Bound states of a network with four attractive vertices and one lead

The wires are AB, AD, BC, BK, CD, CE, CF, EG, EL, FH, FI, HJ, IK, JL, KL of length 1. A half-infinite lead starts at I. A continuous ψ has the energy ∫ψ′² + Σαψ(vertex)², with α = −1 at C and J; α = −1/2 at E and H; α = 0 at F, G and L; α = 1 at A, B and K; α = 2 at D; α = 3 at I. Count the levels λ = −κ² below the continuum, and bound them.

Bounds on λ and κ are rounded outwards (lower ones down, upper ones up), and for the supersolution κ coth κℓ is rounded down and κ/sinh κℓ up. Percentages and factors come from the printed bounds, and are rounded up.

For given vertex values, named after the vertices, the least energy is approached with ψ linear on the wires and nearly constant on the leads:

3A² + 4B² + 3C² + 4D² + 5E²/2 + 3F² + G² + 3H²/2 + 5I² + J² + 4K² + 3L² − 2AB − 2AD − 2BC − 2BK − 2CD − 2CE − 2CF − 2EG − 2EL − 2FH − 2FI − 2HJ − 2IK − 2JL − 2KL
= (G − E)² + 3(A − B/3 − D/3)² + (11/3)(D − B/11 − 3C/11)² + (40/11)(B − 3C/10 − 11K/40)² + (3/2)(E − 2C/3 − 2L/3)² + (3/2)(H − 2F/3 − 2J/3)² + 5(I − F/5 − K/5)² + (1/3)(J − 2F − 3L)² + (26/15)(C − 15F/26 − 9K/52 − 5L/13)² + (29/130)(F − 97K/58 − 310L/29)² + (661/232)(K − 1184L/661)² − (23502/661)L².

With one negative square, there is exactly one negative level.

Cutting every wire at its midpoint lowers all levels, and forcing ψ = 0 at a vertex's neighbours raises the lowest. Either way, each attractive vertex is left at the centre of a star, whose κ solves one equation.

vertex | cut star | pinned star
C | κ[4 tanh(κ/2)] = 1, κ ≤ 0.723 | unbound: Σ1/ℓ = 4 ≥ 1
E | κ[3 tanh(κ/2)] = 1/2, κ ≤ 0.586 | unbound: Σ1/ℓ = 3 ≥ 1/2
H | κ[2 tanh(κ/2)] = 1/2, κ ≤ 0.723 | unbound: Σ1/ℓ = 2 ≥ 1/2
J | κ[2 tanh(κ/2)] = 1, κ ≤ 1.044 | unbound: Σ1/ℓ = 2 ≥ 1

So λ₁ ≥ −1.09. No pinned star binds, though the network does.

For given vertex values, the least energy plus κ²∫ψ² is a quadratic form. Its matrix Q has the diagonal α + κ×(leads) + Σκ coth κℓ and the off-diagonals −κ/sinh κℓ. At κ = 0.51, (κ coth κℓ, κ/sinh κℓ) is (1.085, 0.958) for ℓ = 1. Rounded down and applied to (4, 7, 16, 5, 22, 20, 20, 46, 5, 60, 9, 27), Q gives

A: 3.170×4 − 0.958×(7 + 5) = 1.184
B: 4.255×7 − 0.958×(4 + 16 + 9) = 2.003
C: 3.340×16 − 0.958×(7 + 5 + 22 + 20) = 1.708
D: 4.170×5 − 0.958×(4 + 16) = 1.69
E: 2.755×22 − 0.958×(16 + 20 + 27) = 0.256
F: 3.255×20 − 0.958×(16 + 46 + 5) = 0.914
G: 1.085×20 − 0.958×22 = 0.624
H: 1.670×46 − 0.958×(20 + 60) = 0.18
I: 5.680×5 − 0.958×(20 + 9) = 0.618
J: 1.170×60 − 0.958×(46 + 27) = 0.266
K: 4.255×9 − 0.958×(7 + 5 + 27) = 0.933
L: 3.255×27 − 0.958×(22 + 60 + 9) = 0.707

Such a positive vector with no negative row (a supersolution) makes Q positive semidefinite, so λ₁ ≥ −0.2601. In general Q has one negative pivot for each level below −κ². Take the pivots from A to L.

At κ = 0.493 they are 3.16, 3.95, 3.09, 3.50, 2.41, 2.87, 0.691, 1.33, 5.25, 0.458, 3.77, 0.0022, and at 0.492 the negative one is L's −0.0091, so −0.24305 ≤ λ₁ ≤ −0.24206.

Against that upper bound, κ² of the deepest cut star overstates the binding energy by at most a factor of 4.6, and the supersolution, with κ set just above the numerical ground state's, overstates it by at most 7.5%.

With R the inverse of the zero-energy form's matrix, changing one α by −1/Rᵥᵥ makes that form singular, and a level passes through zero.

vertex | α | Rᵥᵥ | the count becomes
A | 1 | 0.4192 | 2 for α < about −1.39
B | 1 | 0.3295 | 2 for α < about −2.03
C | −1 | 0.4481 | 2 for α < about −3.23
D | 2 | 0.3150 | 2 for α < about −1.17
E | −1/2 | 0.6386 | 2 for α < about −2.07
F | 0 | 0.1969 | 2 for α < about −5.08
G | 0 | 1.639 | 2 for α < about −0.610
H | −1/2 | −0.4041 | 0 for α ≥ about 1.97
I | 3 | 0.2101 | 2 for α < about −1.76
J | −1 | −1.0843 | 0 for α ≥ about −0.0777
K | 1 | 0.2607 | 2 for α < about −2.84
L | 0 | −0.028125 | 0 for α ≥ about 35.6